Weighted cluster bounds for the spinless t–V model on the hexagonal close-packed lattice at n = 1/4

Spinless fermions move on an infinite three-dimensional lattice with sites A and B in each cell. Each cell's bonds, with the far end's cell offset in brackets, are of two types:
  α: A–B, B–A(1,0,0), B–A(0,1,0), B–A(0,0,1), B–A(1,0,1), B–A(0,1,1)
  β: A–A(1,0,0), B–B(1,0,0), A–A(0,1,0), B–B(0,1,0), A–A(1,−1,0), B–B(1,−1,0)
Each site has twelve bonds.

  H = Σ_bonds [−t T_ij + V n_i n_j],

with T_ij = c†_i c_j + h.c. and n_i = c†_i c_i. Here t = 1 and V = 1.5. There are n = 1/4 fermions per site, or 1/2 per cell, and e is the ground-state energy per site. How well do clusters of 2 to 14 sites bound e from below?

Bounds are rounded outwards (lower ones down, upper ones up), and a tiny safety margin can shift even round values. Unless stated otherwise, gaps and percentages come from the printed numbers.

Single bonds. Sharing each site's terms equally among its bonds writes H − μ Σ n_i, with μ = −12, as a sum of two-site operators h.
  α, 6 per cell: h = −T_12 + 1.5 n_1 n_2 + (n_1 + n_2). With N = 0 to 2 fermions the lowest levels are 0, 0 and 3.5.
  β, 6 per cell: the same h as α.
A cell has ⟨Σ n_i⟩ = 0.5, so e ≥ [6 × (0) + 6 × (0) − 12 × 0.5]/2 = −3.0000.

Upper bounds come from trial states. Uncorrelated sites, filled at random, have energy 0.5625. A Hartree–Fock state with about equal densities on all sites gives e ≤ −0.7970. Separate rods holding 11/18 of the bonds, in matrix-product states of bond dimension 50, give e ≤ −0.5377. A gap is the distance from a lower bound to −0.7970, relative to the energy 0.5625 + 0.7970 = 1.3595 gained over the uncorrelated sites.

Anderson's clusters. Averaging a ground state over the lattice's symmetries keeps its energy and gives equivalent terms equal means. All sites are equivalent. So if a cluster operator h has the same total coefficient, for each type of term, as one cell of H − μ Σ n_i, then 2e − 0.5μ = ⟨h⟩, which is at least the lowest level λ of h over all sectors of particle number. Each bound has its own best μ, and a cluster's means refer to a mixture of the lowest states of h with the right density. The table gives the lower bound on e when each total is shared equally, and when the shares are optimized. Sites are named by position, so B100 is site B of cell (1,0,0).
row | sites | shape | bonds | largest sector | equal weights | optimized | gap | seconds
(a) | A000 B000 A010 | triangle | 2α 1β | 3 | −3.0736 | −3.0001 | 162% | <0.1
(b) | A000 B000 A010 A100 | complete graph | 3α 3β | 6 | −3.0001 | −3.0001 | 162% | <0.1
(c) | B000 A001 B001 A011 A101 | seven triangles | 6α 3β | 10 | −2.4359 | −2.4275 | 120% | <0.1
(d) | B000 A010 B010 A100 B100 A110 | eight triangles | 6α 6β | 20 | −1.7724 | −1.7724 | 72% | <0.1
(e) | A011 B100 A101 B101 A111 A201 | eight triangles | 6α 5β | 20 | −2.0464 | −1.8445 | 77% | 0.1
(f) | A000 B000 A010 B010 A100 B100 A110 | eleven triangles | 7α 8β | 35 | −1.8790 | −1.6954 | 66% | 0.1
(g) | A021 B110 A111 B111 A121 A201 A211 | nine triangles | 6α 7β | 35 | −1.8939 | −1.7008 | 66% | 0.2
(h) | A000 B000 A010 B010 A100 B100 A110 B110 | 14 triangles | 8α 10β | 70 | −1.9910 | −1.6832 | 65% | 0.1
(i) | A010 B010 A020 A100 B100 A110 B110 A200 | 13 triangles | 7α 10β | 70 | −2.0093 | −1.6525 | 63% | 0.3
(j) | B000 B001 B010 A011 B011 B100 A101 B101 A111 | 15 triangles | 12α 9β | 126 | −1.8328 | −1.7633 | 71% | 0.1
(k) | A011 B011 B100 A101 B101 A111 B111 A201 A211 | 15 triangles | 10α 10β | 126 | −1.7414 | −1.4660 | 49% | 0.3
(l) | B000 A001 B001 B010 A011 B011 B100 A101 B101 A111 | 20 triangles | 14α 11β | 252 | −1.7208 | −1.4980 | 52% | 0.4
(m) | B010 A011 B011 A021 B100 A101 B101 B110 A111 A201 | 20 triangles | 13α 11β | 252 | −1.7146 | −1.3867 | 43% | 1
(n) | B000 A001 B001 B010 A011 B011 A021 B100 A101 B101 A111 A201 | 30 triangles | 18α 15β | 924 | −1.5154 | −1.3355 | 40% | 1
(o) | A011 B011 A021 B100 A101 B101 B110 A111 B111 A121 A201 A211 | 26 triangles | 15α 16β | 924 | −1.6510 | −1.2230 | 31% | 4
(p) | B010 A011 B011 B020 A021 B100 A101 B101 B110 A111 B111 A121 A201 A211 | 36 triangles | 20α 20β | 3432 | −1.5016 | −1.1396 | 25% | 18
With equal weights (f), (g), (h), (i) and (j) each lose to some smaller cluster. Optimized, (k) with 9 sites beats every equal-weight row. At equal size, optimized (i) beats (h), (k) beats (j), (m) beats (l) and (o) beats (n) despite having fewer bonds.

Number the sites as listed, from 1. Row (c) has bonds α 12 14 15 23 34 35, β 24 25 45. Its optimized weights, at μ = 1.61, round to
  h = −6(T_12 + T_14 + T_15 + T_23 + T_34 + T_35)/6 − 6(T_24 + T_25 + T_45)/3 + 9(n_1 n_2 + n_1 n_4 + n_1 n_5 + n_2 n_3 + n_3 n_4 + n_3 n_5)/6 + 9(n_2 n_4 + n_2 n_5 + n_4 n_5)/3 − 2.18(n_1 + n_3)/2 − 1.04(n_2 + n_4 + n_5)/3.
With 0, 1, 2, … fermions the lowest levels are about 0.00, −5.660, −5.661, −3.53, 4.13, 14.78. The proved minimum gives e ≥ [−5.6606 + 1.61 × 0.5]/2 = −2.4278. A separate certificate, not shown, has less rounded coefficients, and its own minimum over all particle numbers gives −2.4275.

Row (e) has bonds α 23 25 26 34 45 46, β 13 15 35 36 56. Its optimized weights, at μ = 3.15, round to
  h = −5.37(T_23 + T_25 + T_34 + T_45)/4 − 0.63(T_26 + T_46)/2 − 3.85(T_13 + T_15)/2 + 0.82 T_35 − 2.97(T_36 + T_56)/2 + 8.14(n_2 n_3 + n_2 n_5 + n_3 n_4 + n_4 n_5)/4 + 0.86(n_2 n_6 + n_4 n_6)/2 + 1.93(n_1 n_3 + n_1 n_5)/2 + 3.43 n_3 n_5 + 3.64(n_3 n_6 + n_5 n_6)/2 − 0.04 n_1 − 1.88(n_2 + n_4)/2 − 3.21(n_3 + n_5)/2 − 1.17 n_6.
The levels are about 0.00, −5.265, −5.263, −5.259, −4.75, 0.08, 11.70. The proved minimum gives e ≥ [−5.2652 + 3.15 × 0.5]/2 = −1.8451. A separate certificate with less rounded coefficients gives −1.8445.

Row (k) has bonds α 12 26 34 36 38 45 56 58 67 79, β 14 16 25 27 46 48 57 68 69 89. In its certificate, at μ = 1.34, h is the sum over rows of the coefficient times the average of the operators.
operators | equal share | mean at equal shares (uncertified) | optimized coefficient, rounded
T_ij on α bonds, total −6:
  T_12, T_79 | 1/5 | 0.34 | −0.19
  T_26, T_67 | 1/5 | 0.30 | −2.4
  T_34, T_38 | 1/5 | 0.58 | −0.48
  T_36 | 1/10 | 0.23 | −1.14
  T_45, T_58 | 1/5 | 0.16 | −1.29
  T_56 | 1/10 | 0.30 | −0.5
T_ij on β bonds, total −6:
  T_14, T_89 | 1/5 | 0.18 | −0.85
  T_16, T_69 | 1/5 | 0.21 | −2.52
  T_25, T_57 | 1/5 | 0.36 | −0.98
  T_27 | 1/10 | 0.61 | 0.11
  T_46, T_68 | 1/5 | 0.30 | −1.49
  T_48 | 1/10 | 0.50 | −0.27
n_i n_j on α bonds, total 9:
  n_1 n_2, n_7 n_9 | 1/5 | 0.02 | 0.39
  n_2 n_6, n_6 n_7 | 1/5 | 0.04 | 2.51
  n_3 n_4, n_3 n_8 | 1/5 | 0.01 | 0.89
  n_3 n_6 | 1/10 | 0.05 | 1.51
  n_4 n_5, n_5 n_8 | 1/5 | 0.03 | 1.35
  n_5 n_6 | 1/10 | 0.003 | 2.35
n_i n_j on β bonds, total 9:
  n_1 n_4, n_8 n_9 | 1/5 | 0.03 | −0.05
  n_1 n_6, n_6 n_9 | 1/5 | 0.01 | 2.06
  n_2 n_5, n_5 n_7 | 1/5 | 0.02 | 0.19
  n_2 n_7 | 1/10 | 0.02 | 0.33
  n_4 n_6, n_6 n_8 | 1/5 | 0.03 | 5.47
  n_4 n_8 | 1/10 | 0.01 | 1
n_i, total −2.68:
  n_1, n_9 | 2/9 | 0.16 | 0.08
  n_2, n_7 | 2/9 | 0.35 | −0.38
  n_3 | 1/9 | 0.34 | −0.33
  n_4, n_8 | 2/9 | 0.28 | −1.63
  n_5 | 1/9 | 0.14 | −0.43
  n_6 | 1/9 | 0.18 | 0.01
The levels are about 0.00, −3.602, −3.604, −3.606, −3.54, −3.26, −2.83, −1.57, 0.75, 15.32. The proved minimum gives e ≥ [−3.6059 + 1.34 × 0.5]/2 ≥ −1.4680. A separate certificate with less rounded coefficients gives −1.4660. Equal weights let ⟨T_27⟩ exceed ⟨T_14⟩ by 0.43, and the optimum brings both to about 0.30.

Reweighting (k) gains 0.2754, or 29% of its gap at equal weights. By the unrounded bounds of separate runs, reweighting only T_ij gives 75% of that gain, only n_i gives 34% and only n_i n_j gives 23%. Reweighting all but T_ij gives 61%, all but n_i gives 96% and all but n_i n_j gives 79%.

The gap 0.6690 of (k) splits among the terms of H by the difference of their uncertified means:
term | coefficient per site | mean in the bound | in the best trial state | part of the gap
T_ij on α bonds | −3 | 0.287 | 0.209 | 0.234
T_ij on β bonds | −3 | 0.299 | 0.211 | 0.264
n_i n_j on α bonds | 4.5 | 0.034 | 0.052 | 0.081
n_i n_j on β bonds | 4.5 | 0.031 | 0.051 | 0.090

Result: −1.1396 ≤ e ≤ −0.7970, a gap of 25%. The lower bound comes from row (p), by a separate certificate that is not shown.